The mixture A₆B₃ in a two-dimensional trap, with Gaussian forces

Six bosons A of mass 3 and three bosons B of mass 2 move in ℝ², each with p²/2m + ½mx² (ħ = ω = 1). A pair at distance r has V = exp(−r²/4) for AA, V = 0.5 exp(−r²/4) for AB and V = −exp(−r²/4) for BB. E is the ground-state energy.

Bounds, including those on the pairs' levels, are rounded outwards (lower ones down, upper ones up). The gap and percentages come from the printed numbers.

The total mass is 18 + 6 = 24. Post's identity makes H − 1 a sum of pair terms ½wp² + ½kr² + V, with k = mm′/24 and w = (m + m′)²/(24mm′). Bazley's projection certifies their levels.
pair | number | k | w | √(wk) | first order | level ≥
AA | 15 | 3/8 | 1/6 | 0.2500 | 0.2500 + 0.8571 | 1.0589
AB | 18 | 1/4 | 25/144 | 0.2083 | 0.2083 + 0.4138 | 0.6057
BB | 3 | 1/6 | 1/6 | 0.1667 | 0.1667 − 0.8000 | −0.6820
So E ≥ 1 + 15 × 1.0589 + 18 × 0.6057 − 3 × 0.6820 = 25.7401.

The internal kinetic energy of A₆ and B₃ can be reshared, since any normalized mix of pᵢ − P/N, pⱼ − P′/N′ and two species' relative momentum is conjugate to r, with P and P′ their total momenta. A share s from N bosons of total mass M gives like pairs w = 4s/M, and n unlike pairs √w = Σ√(s(N − 1)²/Mn) + √((M + M′)²/24MM′n). A gives 0.63 (was 3/4) to AA and 0.37 (was 1/4) to AB; B gives 0.29 (was 3/4) to AB and 0.71 (was 1/4) to BB (0.37 s to optimize).
pair | w, rounded down | √(wk) | first order | level ≥
AA | 0.63 × 2/9 ≥ 0.14000 | 0.2291 | 0.2291 + 0.8675 | 1.0487
AB | [√(0.37 × 25/324) + √(0.29 × 1/27) + √(1/81)]² ≥ 0.14723 | 0.1919 | 0.1919 + 0.4195 | 0.5952
BB | 0.71 × 2/3 ≥ 0.47333 | 0.2809 | 0.2809 − 0.7036 | −0.4807
Now E ≥ 1 + 15 × 1.0487 + 18 × 0.5952 − 3 × 0.4807 = 26.0020.

From above take exp(−½Σar²), with a = 0.18 for AA, 0.16 for AB and 0.36 for BB. A pair has ⟨r²⟩ = R and ⟨exp(−r²/4)⟩ = (1 + R/4)^(−1), where R is its resistance in a network of conductances a. Modes within A have stiffness 6 × 0.18 + 3 × 0.16 = 1.56 and within B have stiffness 6 × 0.16 + 3 × 0.36 = 2.04. Energies are rounded up.
pair | R | (1/2)a(1/m + 1/m′) | (1/2)kR | ⟨V⟩ | all such pairs
AA | 2/1.56 ≈ 1.28205 | 0.06000 | 0.24039 | 0.75729 | 15.86520
AB | (5/6)/1.56 + (2/3)/2.04 + 1/2.880 ≈ 1.2082 | 0.06667 | 0.15103 | 0.38401 | 10.83078
BB | 2/2.04 ≈ 0.9804 | 0.18000 | 0.08170 | −0.80314 | −1.62432
With the centre of mass, E ≤ 26.0717.

So 26.0020 ≤ E ≤ 26.0717. The gap 0.0697 is 0.34% of the trial state's Σ|⟨V⟩| = 20.7, and resharing closed 79% of Post's. Gaussians of the unrounded widths overshoot the reshared levels by totals of 0.0537 for AA, 0.0138 for AB and 0.0020 for BB, leaving 0.0002 for the trial state's extra kinetic energy and rounding. Repulsion wins, as E is above the free 9.

Changing only AB gives:
V for AB | A's share to AB | Post | reshared | upper
−0.5 exp(−r²/4) | 0.82 | 10.958 | 11.490 | 11.548
0.25 exp(−r²/4) | 0.53 | 22.248 | 22.501 | 22.558
exp(−r²/4) | 0.18 | 31.843 | 32.237 | 32.663